The best order of 7 unequal inverse-square repellers on a ring

7 classical particles move on a circle of radius 1: 2 of kind A (charge q = 3), 3 of kind B (charge q = 4) and 2 of kind C (charge q = 9). A pair at chord distance r adds qq′/r². Find the order in the ground state, and enclose its energy E₀.

Bounds, including the cost of other orders, are rounded outwards (lower ones down, upper ones up), and the closest rival's energy down and its slack up. Percentages come from the printed bounds.

Clusters first. Each pair is best off diametrically opposite, which gives AA 1 × 2.25, AB 6 × 3, AC 4 × 6.75, BB 3 × 4, BC 6 × 9, CC 1 × 20.25. So E₀ ≥ 133.5. The sum of a triple's three such pair energies has the minimum (certified as below) AAB 10.968 (×3), AAC 20.250 (×2), ABB 13.292 (×6), ABC 24.235 (×12), ACC 43.013 (×2), BBB 16.000 (×1), BBC 28.718 (×6), BCC 49.736 (×3). Each pair lies in 5 triples, and dividing the total by 5 gives E₀ ≥ 173.50. The 35 clusters of 4, divided by 10, give 212.93. The 21 clusters of 5, divided by 10, give 252.63.

In a fixed cyclic order a pair's angle θ stays between 0 and 2π, and with r = 2 sin(θ/2) its energy has a second derivative of at least (1/8)qq′. Under shifts δ with Σqδ = 0, the pairs' Taylor terms ½ × (1/8)qq′(δ − δ′)² add up to (9/4)Σqδ², as Σq = 36. So trial angles with net torques G (per radian) bound their whole order by E ≥ E_trial − Σ (1/9)G²/q. Take ABBCABC at 0, 42.93, 89.28, 148.13, 203.01, 246.42, 305.33 degrees. For each later particle, a row gives the distance, the pair energy and the torque on that particle, each calculated from the angles.
A₁ | 0.7319, 22.40363974, 56.977 | 1.4053, 6.07635573, 6.1532 | 1.9231, 7.30026373, 2.0844 | 1.9598, 2.34321711, −0.4769 | 1.6733, 4.28562509, −2.8055 | 0.9184, 32.01213132, −61.9295
B₂ | 0.7871, 25.82738348, 60.3325 | 1.5888, 14.26093672, 10.9033 | 1.9699, 3.0925137, 0.5431 | 1.9581, 4.17290504, −0.8676 | 1.5048, 15.8974594, −13.9172
B₃ | 0.9826, 37.28872566, 66.1094 | 1.6748, 4.27829706, 2.7927 | 1.9603, 4.16350752, 0.8418 | 1.9018, 9.9529791, −3.2387
C₄ | 0.9216, 31.78645568, 61.2176 | 1.5127, 15.73174241, 13.6057 | 1.9605, 21.07330065, 4.2491
A₅ | 0.7397, 21.93421305, 55.1042 | 1.5578, 11.12602432, 8.9583
B₆ | 0.9835, 37.21960257, 65.9061
particle | G | slack
A₁ | −0.0027 | 2.7×10⁻⁷
B₂ | −0.0171 | 8.1×10⁻⁶
B₃ | −0.0195 | 1.1×10⁻⁵
C₄ | 0.0247 | 7.5×10⁻⁶
A₅ | 0.014 | 7.3×10⁻⁶
B₆ | −0.0275 | 2.1×10⁻⁵
C₇ | 0.0281 | 9.7×10⁻⁶
The rows' pair energies sum to 74.42123272 + 63.25119834 + 55.68350934 + 68.59149874 + 33.06023737 + 37.21960257. The minimum for ABBCABC is therefore in [332.227214, 332.227280].

trial for ABBCABC | lower | upper | gap/E₀
equal spacing | 40 | 343 | 91%
equilibrium rounded to 5° | 300 | 334 | 10%
equilibrium rounded to 1° | 331.70 | 332.25 | 0.17%
equilibrium rounded to 0.1° | 332.217 | 332.228 | 0.0033%
Measured from the final upper bound, the cluster bounds leave 60%, 48%, 36% and 24%.

The closest rival, ABBCBAC, taken at 0, 42.92, 89.27, 148.18, 207.16, 250.56, 305.38, has the torques 0.0037, −0.0353, 0.0376, 0.0089, −0.0298, −0.0001, 0.015, so it can't go below its energy less its slack, 332.23407 − 0.00011 = 332.23396. Certifying all 18 orders (up to rotation and reflection) at their equilibria, in interval arithmetic, took 0.05 s. The table has the lowest 14 and the highest two.
rank | order | spacings, each to the nearest degree | E, at least
1 | ABBCABC | 43, 46, 59, 55, 43, 59, 55 | 332.227276
2 | ABBCBAC | 43, 46, 59, 59, 43, 55, 55 | 332.23407
3 | AACBBBC | 40, 55, 59, 46, 46, 59, 55 | 332.2674
4 | ABACBBC | 43, 43, 55, 59, 47, 59, 55 | 332.2939
5 | ABBBCAC | 43, 46, 46, 59, 56, 56, 55 | 332.331
6 | ABCABCB | 43, 59, 55, 43, 59, 59, 43 | 332.636
7 | ABBACBC | 43, 46, 43, 55, 60, 60, 55 | 332.742
8 | AABCBBC | 39, 43, 59, 59, 47, 59, 54 | 332.814
9 | ABBCACB | 42, 46, 59, 56, 56, 59, 43 | 332.817
10 | ABABCBC | 43, 42, 43, 59, 60, 60, 55 | 333.24
11 | AABBCBC | 39, 42, 46, 59, 60, 60, 54 | 333.35
12 | AABCBCB | 39, 42, 59, 60, 60, 59, 42 | 333.87
13 | ABBBACC | 43, 46, 46, 43, 55, 74, 55 | 334.57
14 | ABBABCC | 43, 45, 42, 42, 59, 74, 55 | 335.11
17 | ABABCCB | 42, 42, 42, 59, 74, 59, 42 | 335.67
18 | AABBCCB | 39, 42, 46, 59, 74, 59, 42 | 335.89
The first equilibrium's energy is at most 332.227277. So 332.227276 ≤ E₀ ≤ 332.227277, and the ground state is ABBCABC. Any inequivalent order costs at least 0.0067 more, about 0.0020% of E₀.